Where Temple's bound loses for ¹Σ⁺, ³Σ⁺ and ³Π in BHe⁵⁺ at R = 0.25 bohr

Two electrons move in the continuum around fixed nuclei: B and He are a distance R apart, where R = 0.25. In atomic units Ĥ = h₁ + h₂ + 1/r₁₂, with h = −∇²/2 − 5/r_B − 2/r_He. Energies omit the nuclear repulsion, 10/0.25 = 40. The point group is C∞v, of whose rotations about the z axis only multiples of 45° are used to sort the states. In each of the sectors ¹Σ⁺ (totally symmetric), ³Σ⁺ and ³Π (transforming like x), the levels are E₀ ≤ E₁ ≤ …, with each multiplet counted once. How is a trial function's residual spread over kinetic energy, and what does weighting it gain?

Bounds are rounded outwards (lower ones and ρ down, upper ones up), and gaps and percentages come from the printed numbers. Gaps, w and w·m are rounded up, and shares of ‖r‖² down.

Certified lower bounds on the levels of h include −19.673 (1σ), −6.593 (2σ), −5.918 (1π), −5.464 (3σ), −2.851 (4σ), −2.733 (2π) and −2.661 (3π). Their sums bound the levels of Ĥ, as the repulsion is positive. Bazley's projection, 1/r₁₂ ≥ (Q r₁₂ Q)⁻¹ with Q spanned by the pairs of 43 orbitals, restores part of it:

sector | some low configurations without repulsion | Bazley's E₀ ≥ | Bazley's E₁ ≥
¹Σ⁺ | (1σ)² −39.346, 1σ 2σ −26.266, 1σ 3σ −25.137 | −36.164 | −24.489
³Σ⁺ | 1σ 2σ −26.266, 1σ 3σ −25.137, 1σ 4σ −22.524 | −24.765 | −24.014
³Π | 1σ 1π −25.591, 1σ 2π −22.406, 1σ 3π −22.334 | −24.205 | −21.697

For a normalized ψ of K symmetrized correlated Gaussians, λ = ⟨Ĥ⟩ is an upper bound and r = (Ĥ − λ)ψ is the residual. If λ < ρ ≤ E₁, then (Ĥ − E₀)(Ĥ − ρ) ≥ 0, which gives Temple's E₀ ≥ λ − ‖r‖²/(ρ − λ). Even with half its kinetic energy, h is certified to stay above −34. So with T the electrons' kinetic energy and any s > 0, Ĥ + c ≥ (T + s)/2 for c = 68 + s/2. Dividing the product by Ĥ + c discounts the residual's short wavelengths, and gives the weighted bound E₀ ≥ λ − μ(ρ + c)/(ρ − λ) for a certified μ ≥ 2⟨r|(T + s)⁻¹|r⟩. Both norms are rounded up far enough to cover the rounding of λ.

Both norms come from m(t) = ⟨r|exp(−tT)|r⟩, in which kinetic energies above about 1/t are damped: ‖r‖² = m(0), and μ must be at least 2∫exp(−st)m(t)dt over t > 0. That integrand is convex, so trapezoids overestimate it, and any μ ≥ Σ w·m will do. The weight w is exp(−st) times the lengths of the intervals beside t, with 2/s for the unbounded one. Each sector's first table has m for several bases, and that sum for the largest, all rounded up. Its second compares some smaller bases' gaps with their error, estimated by the height δ of their λ above the best one.

¹Σ⁺ has ρ = −24.489, s = 20 and c = 78:

t | m, K = 16 | m, K = 64 | m, K = 256 | w | w·m
0 | 71.5 | 11.1 | 2.65 | 5.00×10⁻⁸ | 1.33×10⁻⁷
5×10⁻⁸ | not computed | not computed | 0.339 | 2.00×10⁻⁷ | 6.78×10⁻⁸
2×10⁻⁷ | not computed | not computed | 0.0711 | 9.50×10⁻⁷ | 6.76×10⁻⁸
1×10⁻⁶ | not computed | 1.61 | 0.0143 | 4.80×10⁻⁶ | 6.87×10⁻⁸
5×10⁻⁶ | not computed | 0.530 | 0.00473 | 1.90×10⁻⁵ | 8.99×10⁻⁸
2×10⁻⁵ | 18.1 | 0.185 | 0.00220 | 9.50×10⁻⁵ | 2.09×10⁻⁷
0.0001 | 5.79 | 0.0499 | 0.000839 | 0.000480 | 4.03×10⁻⁷
0.0005 | 1.91 | 0.0139 | 0.000241 | 0.00189 | 4.56×10⁻⁷
0.002 | 0.563 | 0.00373 | 6.47×10⁻⁵ | 0.00913 | 5.91×10⁻⁷
0.01 | 0.0835 | 0.000450 | 8.35×10⁻⁶ | 0.0393 | 3.29×10⁻⁷
0.05 | 0.00941 | 4.23×10⁻⁵ | 6.27×10⁻⁷ | 0.0516 | 3.24×10⁻⁸

The sum is at most 2.45×10⁻⁶. With μ = 2.46×10⁻⁶ and λ = −35.9638876 the gap is 2.46×10⁻⁶·53.511/11.4748876 ≤ 0.0000115, against Temple's 2.65/11.4748876 ≤ 0.231. So E₀ ∈ [−35.9638991, −35.9638876].

K | λ | δ | ‖r‖² | μ | Temple gap/δ | weighted gap/δ
4 | −35.770 | 0.194 | 241 | 0.413 | 110 | 10
8 | −35.919 | 0.0449 | 128 | 0.104 | 249 | 11
16 | −35.9565 | 0.00739 | 71.5 | 0.0185 | 844 | 12
32 | −35.96308 | 0.000808 | 23.6 | 0.00212 | 2546 | 12
64 | −35.963834 | 5.36×10⁻⁵ | 11.1 | 0.000151 | 18047 | 13

³Σ⁺ has ρ = −24.014, s = 20 and c = 78:

t | m, K = 16 | m, K = 64 | m, K = 256 | w | w·m
0 | 93.9 | 19.7 | 2.90 | 1.00×10⁻⁶ | 2.90×10⁻⁶
1×10⁻⁶ | not computed | not computed | 0.127 | 5.00×10⁻⁶ | 6.35×10⁻⁷
5×10⁻⁶ | not computed | 4.51 | 0.0352 | 1.90×10⁻⁵ | 6.69×10⁻⁷
2×10⁻⁵ | not computed | 1.59 | 0.0127 | 9.50×10⁻⁵ | 1.21×10⁻⁶
0.0001 | 30.6 | 0.401 | 0.00472 | 0.000480 | 2.27×10⁻⁶
0.0005 | 11.2 | 0.110 | 0.00169 | 0.00189 | 3.20×10⁻⁶
0.002 | 3.34 | 0.0349 | 0.000563 | 0.00913 | 5.15×10⁻⁶
0.01 | 0.546 | 0.00551 | 9.60×10⁻⁵ | 0.0393 | 3.78×10⁻⁶
0.05 | 0.0754 | 0.000648 | 9.54×10⁻⁶ | 0.0516 | 4.93×10⁻⁷

The sum is at most 2.04×10⁻⁵. With μ = 2.04×10⁻⁵ and λ = −24.74755 the gap is 2.04×10⁻⁵·53.986/0.73355 ≤ 0.00151, against Temple's 2.90/0.73355 ≤ 3.96. So E₀ ∈ [−24.74906, −24.74755].

K | λ | δ | ‖r‖² | μ | Temple gap/δ | weighted gap/δ
8 | −24.500 | 0.248 | 131 | 0.384 | 1087 | 172
16 | −24.702 | 0.0456 | 93.9 | 0.102 | 2993 | 176

³Π has ρ = −21.697, s = 20 and c = 78 (its Gaussians also reach ³Φ, which Bazley's bound puts above −20.963):

t | m, K = 16 | m, K = 64 | m, K = 256 | w | w·m
0 | 37.6 | 7.70 | 2.72 | 2.00×10⁻⁷ | 5.44×10⁻⁷
2×10⁻⁷ | not computed | not computed | 0.343 | 1.00×10⁻⁶ | 3.43×10⁻⁷
1×10⁻⁶ | not computed | not computed | 0.0788 | 4.80×10⁻⁶ | 3.79×10⁻⁷
5×10⁻⁶ | not computed | 0.436 | 0.0231 | 1.90×10⁻⁵ | 4.39×10⁻⁷
2×10⁻⁵ | 10.1 | 0.188 | 0.0107 | 9.50×10⁻⁵ | 1.02×10⁻⁶
0.0001 | 4.12 | 0.0772 | 0.00382 | 0.000480 | 1.84×10⁻⁶
0.0005 | 1.27 | 0.0222 | 0.00122 | 0.00189 | 2.31×10⁻⁶
0.002 | 0.380 | 0.00709 | 0.000433 | 0.00913 | 3.96×10⁻⁶
0.01 | 0.0810 | 0.00125 | 9.71×10⁻⁵ | 0.0393 | 3.82×10⁻⁶
0.05 | 0.0108 | 0.000144 | 1.29×10⁻⁵ | 0.0516 | 6.66×10⁻⁷

The sum is at most 1.54×10⁻⁵. With μ = 1.54×10⁻⁵ and λ = −24.189020 the gap is 1.54×10⁻⁵·56.303/2.492020 ≤ 0.000348, against Temple's 2.72/2.492020 ≤ 1.10. So E₀ ∈ [−24.189368, −24.189020].

K | λ | δ | ‖r‖² | μ | Temple gap/δ | weighted gap/δ
1 | −22.126 | 2.06 | 238 | 3.25 | 269 | 207
2 | −23.445 | 0.744 | 218 | 1.13 | 168 | 49
4 | −23.957 | 0.232 | 161 | 0.436 | 307 | 47
8 | −24.135 | 0.0540 | 96.1 | 0.114 | 730 | 49

At most 2.72 m(t) of ‖r‖² can lie at kinetic energies T < 1/t, so the rest lies higher. That share is shown for the largest basis, using a lower bound on its ‖r‖². The table also gives the factors by which the error and the two norms fall as K grows, and the enclosure's width relative to the ionization energy (the ion's ground energy, from a separate trial function, less this level's upper bound: −19.670 + 35.963 = 16.293 for ¹Σ⁺, −19.670 + 24.747 = 5.077 for ³Σ⁺, −19.670 + 24.189 = 4.519 for ³Π).

sector | share of ‖r‖² | K | δ falls by | μ by | ‖r‖² by | width | seconds for the largest basis
¹Σ⁺ | 1 − 2.72·0.0711/2.63 ≥ 92% at T > 5000000 | 16 → 64 | 138 | 123 | 6.4 | 0.000071% | 38
³Σ⁺ | 1 − 2.72·0.127/2.89 ≥ 88% at T > 1000000 | 8 → 16 | 5.4 | 3.8 | 1.4 | 0.030% | 38
³Π | 1 − 2.72·0.0788/2.70 ≥ 92% at T > 1000000 | 2 → 8 | 14 | 9.9 | 2.3 | 0.0077% | 56